Choosing N-representability conditions beyond P, Q and G: 10 electrons in 8 orbitals of the molecule N=[SiH]F with its H4–N–Si–F dihedral at 160°

The molecule FH₂NSi (SMILES N=[SiH]F), turned about its N–Si bond so that the dihedral H4–N–Si–F is 160° (from 180°). Bond lengths in Å: N–Si 1.61; Si–F 1.60; Si–H5 1.45. We keep 10 electrons in 8 localized RHF/cc-pVDZ orbitals, and freeze the other 22. Filled in the mean field: 1 = σ(N–Si), 2 = p(F), 3 = σ(Si–H5), 4 = π(N–Si), 5 = sp(N). Empty: 6 = σ*(Si–F), 7 = σ*(Si–H5), 8 = σ*(N–Si).

H = Σ h_pq E_pq + ½ Σ (pq|rs)(E_pq E_rs − δ_qr E_ps), where E_pq = a_p†a_q + b_p†b_q, and a and b annihilate up and down electrons. Our bounds are for this finite model, defined by these rounded integrals, with h_pq = h_qp, (pq|rs) = (qp|rs) = (rs|pq) and all others zero. Repulsion integrals under 15 were replaced by their mean field. All energies are in millihartree.
h11 = −4460, h22 = −3290, h33 = −3114, h44 = −3682, h55 = −3918, h66 = −2883, h77 = −2598, h88 = −3264, h13 = −59, h15 = −289, h16 = −46, h17 = 144, h18 = −420, h23 = −3, h24 = −34, h25 = 2, h26 = −21, h34 = −3, h35 = 50, h36 = −69, h37 = −201, h38 = 145, h45 = 9, h56 = 163, h57 = −164, h58 = −96, h67 = 51, h68 = 59, h78 = 245
(11|11) = 705, (11|22) = 232, (11|33) = 265, (11|44) = 518, (11|55) = 501, (11|66) = 334, (11|77) = 301, (11|88) = 547, (22|22) = 842, (22|33) = 246, (22|44) = 212, (22|55) = 202, (22|66) = 419, (22|77) = 272, (22|88) = 272, (33|33) = 595, (33|44) = 228, (33|55) = 198, (33|66) = 310, (33|77) = 514, (33|88) = 278, (44|44) = 499, (44|55) = 494, (44|66) = 288, (44|77) = 259, (44|88) = 438, (55|55) = 683, (55|66) = 283, (55|77) = 243, (55|88) = 442, (66|66) = 384, (66|77) = 320, (66|88) = 337, (77|77) = 488, (77|88) = 303, (88|88) = 476
(14|14) = 67, (15|15) = 38, (17|17) = 15, (18|18) = 119, (26|26) = 19, (36|36) = 21, (37|37) = 115, (45|45) = 45, (48|48) = 27, (56|56) = 28, (57|57) = 24, (58|58) = 25, (67|67) = 29, (68|68) = 32, (78|78) = 15
(11|15) = 25, (11|17) = −52, (11|18) = 116, (11|35) = −18, (11|37) = 45, (11|38) = −35, (11|56) = −29, (11|57) = 28, (11|58) = 35, (11|67) = −41, (11|78) = −32, (22|16) = 23, (22|18) = −23, (22|26) = 21, (22|36) = 35, (22|37) = 31, (22|56) = 16, (22|67) = 59, (22|68) = −39, (22|78) = 28, (33|17) = 35, (33|18) = −34, (33|35) = 19, (33|37) = −68, (33|38) = 22, (33|56) = 21, (33|57) = −36, (33|58) = 22, (33|67) = 18, (33|68) = 29, (44|15) = 25, (44|17) = −35, (44|18) = 89, (44|37) = 34, (44|38) = −25, (44|56) = −43, (44|57) = 40, (44|67) = −32, (44|78) = −22, (55|15) = 48, (55|17) = −38, (55|18) = 121, (55|35) = −16, (55|37) = 25, (55|38) = −24, (55|56) = −94, (55|57) = 84, (55|67) = −46, (55|68) = −23, (55|78) = −18, (66|18) = −18, (66|36) = 15, (66|37) = 41, (66|67) = 19, (66|68) = −22, (77|17) = 26, (77|18) = −22, (77|37) = −63, (77|57) = −26, (77|58) = 19, (77|67) = 16, (77|68) = 17, (88|15) = 24, (88|17) = −31, (88|18) = 79, (88|37) = 41, (88|38) = −21, (88|56) = −24, (88|57) = 23, (88|58) = 24, (88|67) = −23, (88|68) = −18, (88|78) = −17
(13|37) = 16, (14|45) = 26, (15|18) = 18, (15|68) = −21, (17|18) = −25, (18|56) = −37, (18|57) = 31, (35|37) = −15, (36|67) = 19, (56|57) = −23

How cheaply can we bound the energy E of the lowest singlet to within 0.05? The variational 2-RDM (two-electron reduced density matrix) lower bound, or bootstrap, is a semidefinite program. Its unknowns are the one- and two-body moments (expectation values), and it minimizes ⟨H⟩ under conditions that the true state meets. The moments that it finds, the minimizer, need not be those of any state. They can be taken real, and averaged over spin rotations. We start with the sum rules ⟨N⟩ = 10, ⟨E_pq N⟩ = 10⟨E_pq⟩ and ⟨S²⟩ = 0, and with ⟨O†O⟩ ≥ 0 for every O that removes two electrons (the P condition), adds two (Q) or moves one (G). At each step we try further conditions, going on to larger ones, up to a limit, if none gains much. We shortlist them by their results, and from that list keep the cheapest that meets the target, or else the cheapest that gains at least two thirds as much as the best.

For orbital 1, say, α1 = a1†a1, β1 = b1†b1, α1′ = 1 − α1, n1 = E11, m1 = 2 − n1, and z1 projects on zero occupation. A configuration lists the number of electrons in each orbital. The upper bound comes from a trial state, here the lowest singlet eigenvector, at −21547.778. Its main configurations, with their weights rounded down, are 22222000 97.9%, 22022020 0.68%, 02222002 0.41%, 12221101 0.21%, 12221011 0.15%, 02222011 0.09%. Numbers are computed in floating point unless they are called proved. Proved bounds are rounded outwards. Unproved energies and gains can be off by 1 in their last digit, as we round them so that they add up. Working uses the printed numbers, an expectation value given without working uses the unrounded moments, and a 0 may be a small number rounded.

Step 1. P, Q and G give −21549.354, which leaves a gap of 1.576. We show a few of the moments, rounded, in units of 10⁻⁵. We mostly pick ones that differ a lot from the trial state's, or that a test below depends on.
moment | meaning | trial state | minimizer
m1n8 | holes in σ(N–Si) times electrons in σ*(N–Si) | 2367 | 2539
m3m5 | holes in σ(Si–H5) times holes in sp(N) | 19 | 751
m3n6 | holes in σ(Si–H5) times electrons in σ*(Si–F) | 64 | 683
m3n7 | holes in σ(Si–H5) times electrons in σ*(Si–H5) | 2849 | 3040
m3n8 | holes in σ(Si–H5) times electrons in σ*(N–Si) | 68 | 582
m5n8 | holes in sp(N) times electrons in σ*(N–Si) | 660 | 935
E65E75 | electrons from sp(N) to σ*(Si–F) and from sp(N) to σ*(Si–H5) | 3254 | 4425
Against the trial state, the minimizer changes the terms of H that move no electrons by +2.95. Among the others, it saves most on moving two electrons from sp(N) to σ*(Si–F) and σ*(Si–H5) (−0.54), then a pair from sp(N) to σ*(N–Si) (−0.38), then an electron from σ*(Si–H5) to σ*(N–Si) (−0.34).
With K = n6 + n7 + n8 electrons excited, ⟨K(K − 1)⟩/⟨K⟩ would be 1 for double excitations alone. It is 1.00 in the trial state and 1.61 in the minimizer, whose excitations come in larger bunches.

Erdahl's T1 condition is ⟨O†O + OO†⟩ ≥ 0 for any sum O of products of three annihilators. The three-body terms cancel. T2 is like T1, but for products of a creator followed by two annihilators. The negative eigenvalues of the whole T1 matrix, over spin orbitals, add up to −4135 in those units, with most weight on products of the orbitals 367 (11%), 378 (10%), 156 (8%) and 578 (5%). Those of T2 add up to −19971, led by 5†37 (4%), 8†56 (3%), 3†57 (3%) and 1†37 (3%).

To find the numbered tests, we scan thousands of simple inequalities at the minimizer, and pick a few that it breaks, favouring short ones with a large estimated gain.

(1) This tests the amplitude for moving a pair from σ(Si–H5) to sp(N) with the T2 operators u = b5†b3a7, v = b5†b3a5 and w = a3†a5a7, writing (u,v) for ⟨u†v + vu†⟩.
(u,u) = ⟨β3β5′α7 + β3′β5α7′⟩ = ⟨β3′ − β3′β5′ − β3′α7 + β5′α7⟩ = 780 − 187 − 761 + 204 = 36
(v,v) = ⟨β3α5β5′ + β3′α5′β5⟩ = ⟨β5′ + β3′α5′ − β3′β5′ − α5′β5′⟩ = 539 + 189 − 187 − 278 = 263
(w,w) = ⟨α3′α5α7 + α3α5′α7′⟩ = ⟨α5′ − α3′α5′ + α3′α7 − α5′α7⟩ = 539 − 187 + 759 − 268 = 843
(u,v) = ⟨−a7†a5β3′ + a7†a5β5′⟩ = −1 + 89 = 88
(u,w) = ⟨a5†b5†b3a3⟩ = 186
(v,w) = ⟨−a7†b5†b3a3⟩ = 77
For O = 10u − 3v − 2w, (O,O) = 100(36) + 9(263) + 4(843) − 60(88) − 40(186) + 12(77) = −2457, which is impossible. The trial state gives 6233.

(2) This tests the amplitude for moving an electron from σ*(Si–H5) to σ*(N–Si) with the T1 operators u = a3a6a7, v = a3a7a8 and w = a3a6a8.
(u,u) = ⟨α3α6α7 + α3′α6′α7′⟩ = ⟨α3′ − α3′α6 − α3′α7 + α6α7⟩ = 780 − 174 − 759 + 135 = −18, which is already impossible
(v,v) = ⟨α3α7α8 + α3′α7′α8′⟩ = ⟨α3′ − α3′α7 − α3′α8 + α7α8⟩ = 780 − 759 − 147 + 111 = −15, which is already impossible
(w,w) = ⟨α3α6α8 + α3′α6′α8′⟩ = ⟨α3′ − α3′α6 − α3′α8 + α6α8⟩ = 780 − 174 − 147 + 177 = 636
(u,v) = ⟨a8†a6α3′ − a8†a6α7⟩ = 15 − 3 = 12
(u,w) = ⟨−a8†a7α3′ + a8†a7α6⟩ = −(−104) + 6 = 110
(v,w) = ⟨−a7†a6α3′ + a7†a6α8⟩ = −8 + (−54) = −62
For O = 4u − 3v − w, (O,O) = 16(−18) + 9(−15) + 636 − 24(12) − 8(110) + 6(−62) = −1327, which is impossible. The trial state gives 309.

(3) X = α1′ + β4′ + α5′ − α8 takes integer values, so X(X − 1) ≥ 0.
⟨½X(X − 1)⟩ = ⟨α8 + α1′β4′ + α1′α5′ − α1′α8 + β4′α5′ − β4′α8 − α5′α8⟩ = 880 + 3 + 84 − 724 + 0 − 56 − 210 = −23, which is impossible. The trial state gives 13.3. Mixing in 23/36.3 ≈ 63% of the trial state would repair it, so alone it can close at most that much of the gap.

Braces limit O to some orbitals. Three sets in braces give the orbitals for each of O's three factors. Doublet or quartet limits O to that spin. We can ask that a few orbitals have a positive reduced density matrix, with only the electron numbers and spins that the other orbitals can complete. Its higher moments are new unknowns, shared with any other condition on those orbitals. The Brillouin conditions are ⟨[H, E_pq]⟩ = 0, which holds in any eigenstate.
A condition's cost is its number of Lagrange multipliers: one for an equation or inequality, and r(r + 1)/2 for each spin block with r rows, which makes 6304 for P, Q and G. Its least eigenvalue is that of its matrix at the current minimizer, in the moments' units, with a row for each distinct product of operators. Its gain is the rise in the bound when we add it and solve again. A density matrix has a row for each allowed state. Higher moments are chosen to make the least eigenvalue as large as possible, even where kept conditions share them.
To search for good orbitals for a type of condition, we estimate the gains of many choices, solve with up to three of the most promising, and list the best. Other candidates may just take the orbitals of a numbered test. In all we solve with 15 conditions, and list 11.
condition | cost | least eigenvalue | gain
(3) alone | 1 | – | 0.033
Brillouin conditions | 28 | – | 0.000
T1 on {3}{6,8}{7,8} | 34 | −51 | 0.103
T2 on {1,4} | 39 | −3.7 | 0.003
density matrix of {3,6,7} | 105 | −11 | 0.159
T2 on {3,5}†{3,5}{5,7} | 126 | −29 | 0.018
T1 on {3,6,7,8} | 220 | −61 | 0.126
T1 on {3,5,6,7} | 220 | −99 | 0.126
T2 on {1,5,6,7,8}†{3}{5,7} | 265 | −55 | 0.061
quartet T2 on {1,5,7,8} | 300 | −58 | 0.196
density matrices of all pairs | 420 | −1.6 | 0.004
Nothing comes from the Brillouin conditions, since P, Q and G are the same in any orbitals, so that no rotation of the minimizer can lower its energy. We keep the density matrix of {3,6,7}, and the gap falls to 1.417.

Step 2. The unit is now 10⁻⁴.
moment | meaning | trial state | minimizer
m3m5 | holes in σ(Si–H5) times holes in sp(N) | 2 | 49
m3n7 | holes in σ(Si–H5) times electrons in σ*(Si–H5) | 285 | 306
m3n8 | holes in σ(Si–H5) times electrons in σ*(N–Si) | 7 | 66
E87 | an electron from σ*(Si–H5) to σ*(N–Si) | −75 | −86
E73² | a pair from σ(Si–H5) to σ*(Si–H5) | −1660 | −1697
⟨K(K − 1)⟩/⟨K⟩ is 1.46, against 1.00 in the trial state.

The negative eigenvalues of T1 add up to −308, led by 378 (10%), 156 (9%), 367 (7%) and 567 (7%). Those of T2 add up to −1483, led by 8†56 (4%), 5†37 (3%), 8†16 (3%) and 1†37 (3%).

(4) This tests the amplitude for moving an electron from σ*(Si–H5) to σ*(N–Si) with the T1 operators u = b3a6a7, v = b3a7a8 and w = b3a6a8.
(u,u) = ⟨β3α6α7 + β3′α6′α7′⟩ = ⟨β3′ − β3′α6 − β3′α7 + α6α7⟩ = 80 − 7 − 77 + 5 = 1
(v,v) = ⟨β3α7α8 + β3′α7′α8′⟩ = ⟨β3′ − β3′α7 − β3′α8 + α7α8⟩ = 80 − 77 − 16 + 14 = 1
(w,w) = ⟨β3α6α8 + β3′α6′α8′⟩ = ⟨β3′ − β3′α6 − β3′α8 + α6α8⟩ = 80 − 7 − 16 + 15 = 72
(u,v) = ⟨a8†a6β3′ − a8†a6α7⟩ = 1 − 0 = 1
(u,w) = ⟨−a8†a7β3′ + a8†a7α6⟩ = −(−12) + 1 = 13
(v,w) = ⟨−a7†a6β3′ + a7†a6α8⟩ = −1 + (−6) = −7
For O = 5u − 4v − w, (O,O) = 25(1) + 16(1) + 72 − 40(1) − 10(13) + 8(−7) = −113, which is impossible. The trial state gives 39. So alone it can close at most 113/152 ≈ 74% of the gap.

T2′ extends T2 by letting each of its two squares add its own single annihilators, on any of the same orbitals, to O.
We solve with 20 conditions, and list 11.
condition | cost | least eigenvalue | gain
(4) alone | 1 | – | 0.021
T1 on {3}{6,8}{7,8} | 34 | −3.2 | 0.047
T2 on {1,4} | 39 | −0.22 | 0.001
T2′ on {1,4} | 81 | −0.22 | 0.001
density matrix of {3,7,8} | 105 | −0.60 | 0.178
quartet T2 on {1,5,7,8} | 300 | −5.0 | 0.144
T2 on {3,5}†{3,5}{3,7,8} | 308 | −1.9 | 0.017
T2 on {3,7,8} | 423 | −1.8 | 0.005
quartet T2 on {1,5,7,8}†{1,6,7,8}{5,6,7,8} | 820 | −7.9 | 0.393
T1 on {1,3,5,6,7} | 875 | −6.0 | 0.190
T1 on {6,8}{1,3,5,6}{5,6,7,8} | 885 | −7.3 | 0.137
We keep quartet T2 on {1,5,7,8}†{1,6,7,8}{5,6,7,8}, and the gap falls to 1.024.

Step 3. The unit is now 10⁻⁵.
moment | meaning | trial state | minimizer
z3 | σ(Si–H5) empty | 728 | 773
m3m5 | holes in σ(Si–H5) times holes in sp(N) | 19 | 339
m3n7 | holes in σ(Si–H5) times electrons in σ*(Si–H5) | 2849 | 3070
m3n8 | holes in σ(Si–H5) times electrons in σ*(N–Si) | 68 | 347
E87 | an electron from σ*(Si–H5) to σ*(N–Si) | −749 | −853
⟨K(K − 1)⟩/⟨K⟩ is 1.28, against 1.00 in the trial state.

The negative eigenvalues of T1 add up to −1379, led by 367 (13%), 378 (6%), 377 (6%) and 237 (5%). Those of T2 add up to −8189, led by 5†37 (4%), 3†37 (3%), 3†56 (2%) and 3†58 (2%).

(5) This tests the amplitude for moving two electrons from σ(N–Si) and σ*(Si–H5) to σ(Si–H5) and σ*(N–Si) with the T2 operators u = b3†a3a7, v = b7†a3a7, w = b1†a3a8 and x = b8†a3a8.
(u,u) = ⟨α3β3′α7 + α3′β3α7′⟩ = ⟨α3′ − α3′β3′ − α3′α7 + β3′α7⟩ = 25
(v,v) = ⟨α3α7β7′ + α3′α7′β7⟩ = ⟨α7 − α3′α7 + α3′β7 − α7β7⟩ = 207
(w,w) = ⟨β1′α3α8 + β1α3′α8′⟩ = ⟨α3′ − β1′α3′ + β1′α8 − α3′α8⟩ = 1184
(x,x) = ⟨α3α8β8′ + α3′α8′β8⟩ = ⟨α8 − α3′α8 + α3′β8 − α8β8⟩ = 275
(u,v) = ⟨b7†b3α3′ − b7†b3α7⟩ = −38
(u,w) = ⟨−a8†b3†b1a7⟩ = 184
(u,x) = ⟨−a7†b8†b3a8⟩ = −22
(v,w) = ⟨−a8†b7†b1a7⟩ = −25
(v,x) = ⟨−a7†b8†b7a8⟩ = −107
(w,x) = ⟨b8†b1α3′ − b8†b1α8⟩ = −28
For O = 8u + 2v − w + x, (O,O) = 64(25) + 4(207) + 1184 + 275 + 32(−38) − 16(184) + 16(−22) − 4(−25) + 4(−107) − 2(−28) = −897, which is impossible. The trial state gives 1169.

(6) This tests the amplitude for moving an electron from σ*(Si–H5) to σ*(N–Si) with the T1 operators u = a3a6a7, v = a1a6a7 and w = a3a6a8.
(u,u) = ⟨α3α6α7 + α3′α6′α7′⟩ = ⟨α3′ − α3′α6 − α3′α7 + α6α7⟩ = 798 − 70 − 767 + 48 = 9
(v,v) = ⟨α1α6α7 + α1′α6′α7′⟩ = ⟨α1′ − α1′α6 − α1′α7 + α6α7⟩ = 816 − 92 − 163 + 48 = 609
(w,w) = ⟨α3α6α8 + α3′α6′α8′⟩ = ⟨α3′ − α3′α6 − α3′α8 + α6α8⟩ = 798 − 70 − 92 + 102 = 738
(u,v) = ⟨−a3†a1 + a3†a1α6 + a3†a1α7⟩ = −191 + 11 + 103 = −77
(u,w) = ⟨−a8†a7α3′ + a8†a7α6⟩ = −(−125) + (−12) = 113
(v,w) = ⟨a3†a8†a7a1⟩ = −145
For O = 9u + v − w, (O,O) = 81(9) + 609 + 738 + 18(−77) − 18(113) − 2(−145) = −1054, which is impossible. The trial state gives 466. So alone it can close at most 1054/1520 ≈ 69% of the gap.

We solve with 23 conditions, and list 12. From a long list like this one we also drop some at random, but never the best of all.
condition | cost | least eigenvalue | gain
(6) alone | 1 | – | 0.013
(5) with any coefficients | 10 | −13 | 0.014
quartet T2 on {3,7,8} | 45 | −13 | 0.004
T1 on {6}{1,3}{7,8} | 46 | −14 | 0.017
T2 on {1,3,7,8}†{3}{7,8} | 172 | −24 | 0.031
T2 on {3,7,8} | 423 | −13 | 0.004
T2′ on {3,7,8} | 606 | −13 | 0.004
T1 on {1,3,5,6,7} | 875 | −49 | 0.173
quartet T2 on {1,3,5,6,7}†{3,6,7}{1,5,6,7,8} | 1830 | −47 | 0.194
T1 on {1,3,5,6,7,8} | 2695 | −74 | 0.323
quartet T2 on {1,3,5,6,7,8} | 4095 | −69 | 0.446
T1 on {1,3,6,7,8}{3,5,6,7,8}{2,3,5,6,7,8} | 5580 | −66 | 0.318
We keep T1 on {1,3,5,6,7,8}, and the gap falls to 0.701.

Step 4.
moment | meaning | trial state | minimizer
m2m4 | holes in p(F) times holes in π(N–Si) | 0 | 107
m2n6 | holes in p(F) times electrons in σ*(Si–F) | 62 | 153
m3m5 | holes in σ(Si–H5) times holes in sp(N) | 19 | 202
m4n7 | holes in π(N–Si) times electrons in σ*(Si–H5) | 5 | 172
E81E65 | electrons from σ(N–Si) to σ*(N–Si) and from sp(N) to σ*(Si–F) | 9229 | 9626
Against the trial state, the minimizer changes the terms of H that move no electrons by +1.69. Among the others, it saves most on moving two electrons from σ(N–Si) and sp(N) to σ*(Si–F) and σ*(N–Si) (−0.29), then an electron from σ*(Si–H5) to σ*(N–Si) (−0.27), then a pair from p(F) to σ*(Si–F) (−0.25).
⟨K(K − 1)⟩/⟨K⟩ is 1.25, against 1.00 in the trial state.

The negative eigenvalues of T1 add up to −470, led by 237 (13%), 236 (8%), 188 (8%) and 288 (8%). Those of T2 add up to −5515, led by 4†28 (3%), 5†37 (3%), 4†26 (3%) and 1†47 (2%).

(7) This tests the spins and occupations of p(F), π(N–Si) and σ*(Si–F) with the T2 operators u = b4†a2b6 and v = b4†b2a6.
(u,u) = ⟨α2β4′β6 + α2′β4β6′⟩ = ⟨α2′ − α2′β4′ − α2′β6 + β4′β6⟩ = 40 − 27 − 38 + 13 = −12, which is already impossible
(v,v) = ⟨β2β4′α6 + β2′β4α6′⟩ = ⟨β2′ − β2′β4′ − β2′α6 + β4′α6⟩ = 40 − 27 − 38 + 14 = −11, which is already impossible
(u,v) = ⟨−a2†b6†b2a6⟩ = 0
For O = u + v, (O,O) = −12 + (−11) + 2(0) = −23, which is impossible. The trial state gives 0.8.

We solve with 14 conditions, and list 10.
condition | cost | least eigenvalue | gain
density matrix of {2,4,6} | 105 | −1.5 | 0.015
density matrices of all pairs | 420 | −0.33 | 0.000
T2 on {2,4,6} | 423 | −13 | 0.005
T1 on {2,3,6,7,8} | 875 | −16 | 0.020
quartet T2 on {1,3,5,7,8} | 1275 | −13 | 0.048
T2 on {1,3}†{1,3,5}{1,3,6,7,8} | 1678 | −11 | 0.016
density matrices of {1,3,7,8} and {2,3,6,7} | 1804 | −0.66 | 0.192
T1 on {1,3,4,5,6,7,8} | 6958 | −29 | 0.083
quartet T2 on {1,2,3,5,6,7,8} | 10878 | −29 | 0.222
T2 on {1,3,5,7,8}†{1,3,5,7}{3,6,7,8} | 12015 | −41 | 0.121
We keep the density matrices of {1,3,7,8} and {2,3,6,7}, and the gap falls to 0.509.

Step 5. The unit is now 10⁻⁴.
moment | meaning | trial state | minimizer
m2n8 | holes in p(F) times electrons in σ*(N–Si) | 0 | 10
m3m5 | holes in σ(Si–H5) times holes in sp(N) | 2 | 14
n6n8 | electrons in σ*(Si–F) times electrons in σ*(N–Si) | 25 | 39
E87 | an electron from σ*(Si–H5) to σ*(N–Si) | −75 | −80
E81E65 | electrons from σ(N–Si) to σ*(N–Si) and from sp(N) to σ*(Si–F) | 923 | 949

The negative eigenvalues of T1 add up to −27, led by 268 (13%), 288 (13%), 188 (10%) and 237 (7%). Those of T2 add up to −315, led by 4†26 (3%), 4†28 (3%), 1†28 (2%) and 1†26 (2%).

We solve with 9 conditions, and list 7.
condition | cost | least eigenvalue | gain
density matrices of all pairs | 420 | −0.09 | 0.001
density matrix of {2,4,6,8} | 902 | −0.08 | 0.027
T2′ on {2,4,6,8} | 2928 | −1.3 | 0.006
quartet T2 on {1,2,3,5,6,7,8} | 10878 | −1.8 | 0.138
all of T1 | 15792 | −2.2 | 0.092
quartet T2 | 25200 | −1.9 | 0.147
T2 on {1,3,5,6,7,8} | 27531 | −4.7 | 0.230
We keep T2 on {1,3,5,6,7,8}, and the gap falls to 0.279.

Step 6.
moment | meaning | trial state | minimizer
m2n8 | holes in p(F) times electrons in σ*(N–Si) | 0 | 9
m3m4 | holes in σ(Si–H5) times holes in π(N–Si) | 0 | 8
n6n8 | electrons in σ*(Si–F) times electrons in σ*(N–Si) | 25 | 36
E87 | an electron from σ*(Si–H5) to σ*(N–Si) | −75 | −77
E81E65 | electrons from σ(N–Si) to σ*(N–Si) and from sp(N) to σ*(Si–F) | 923 | 945

The negative eigenvalues of T1 add up to −14, led by 288 (23%), 188 (12%), 367 (11%) and 566 (7%). Those of T2 add up to −189, led by 5†28 (5%), 5†26 (4%), 1†28 (3%) and 1†26 (3%).

condition | cost | least eigenvalue | gain
T2 on {1,2,5,6,8} | 9150 | −1.0 | 0.013
all of T1 | 15792 | −1.8 | 0.049
quartet T2 | 25200 | −1.6 | 0.048
T2′ on {1,3,5,6,7,8} | 30201 | −0.89 | 0.171
We keep T2′ on {1,3,5,6,7,8}, and the gap falls to 0.108.

Step 7. The unit is now 10⁻⁵.
moment | meaning | trial state | minimizer
m2n8 | holes in p(F) times electrons in σ*(N–Si) | 1 | 43
m4n6 | holes in π(N–Si) times electrons in σ*(Si–F) | 1 | 49
n6n8 | electrons in σ*(Si–F) times electrons in σ*(N–Si) | 247 | 318
E87 | an electron from σ*(Si–H5) to σ*(N–Si) | −749 | −766
E84² | a pair from π(N–Si) to σ*(N–Si) | −4222 | −4461
Against the trial state, the minimizer changes the terms of H that move no electrons by +0.336. Among the others, it saves most on moving a pair from π(N–Si) to σ*(N–Si) (−0.065), then an electron from σ*(Si–H5) to σ*(N–Si) (−0.058), then a pair from p(F) to σ*(Si–F) (−0.050).

The negative eigenvalues of T1 add up to −63, led by 188 (24%), 367 (12%), 266 (8%) and 377 (7%). Those of T2 add up to −802, led by 5†26 (3%), 4†47 (2%), 1†26 (2%) and 4†18 (2%).

condition | cost | least eigenvalue | gain
Brillouin conditions | 28 | – | 0.001
quartet T2 on {1,5,6,7,8}†{1,3,4,5,6,7,8}{2,3,4,5,6,7,8} | 9870 | −4.3 | 0.007
all of T1 | 15792 | −8.7 | 0.019
quartet T2 | 25200 | −9.8 | 0.013
T2 on {1,4,5,6,7,8} | 27531 | −12 | 0.009
T2 on {1,2,4,5,6,8}†{4,6,7,8}{1,2,4,5,6,7,8} | 34806 | −11 | 0.006
T2 on {1,2,4,5,6,7,8} | 69874 | −17 | 0.034
T2′ on {1,2,3,5,6,7,8} | 74781 | −14 | 0.066
We keep T2′ on {1,2,3,5,6,7,8}, and the gap falls to 0.042.

These seven additions cost 137937, and meet the target. Leaving out each addition in turn would lose 0.000, 0.000, 0.002, 0.000, 0.000, 0.000 and 0.066. So T2′ on {1,3,5,6,7,8}, the costliest that the target can spare, could now be dropped, which would save 30201 and leave a gap of 0.042. For comparison, P, Q and G would leave 0.638 with all of T1 at a cost of 15792, or 0.022 with all of T2′ at a cost of 164856.

For the conditions that we kept, the Lagrange multipliers write H as a constant plus terms with nonnegative expectation values (a sum-of-squares certificate, too long to print). Rounding them and the trial state, checking in exact arithmetic and rounding the result outwards proves −21547.820 ≤ E ≤ −21547.777.
Evaluating the certificate in the trial state shows where the remaining gap is, rounded so as to add up: 0.002 in P, 0.004 in Q, 0.006 in G, 0.002 in T1 on {1,3,5,6,7,8} and 0.028 in T2′ on {1,2,3,5,6,7,8}. The other conditions have under 0.001 each.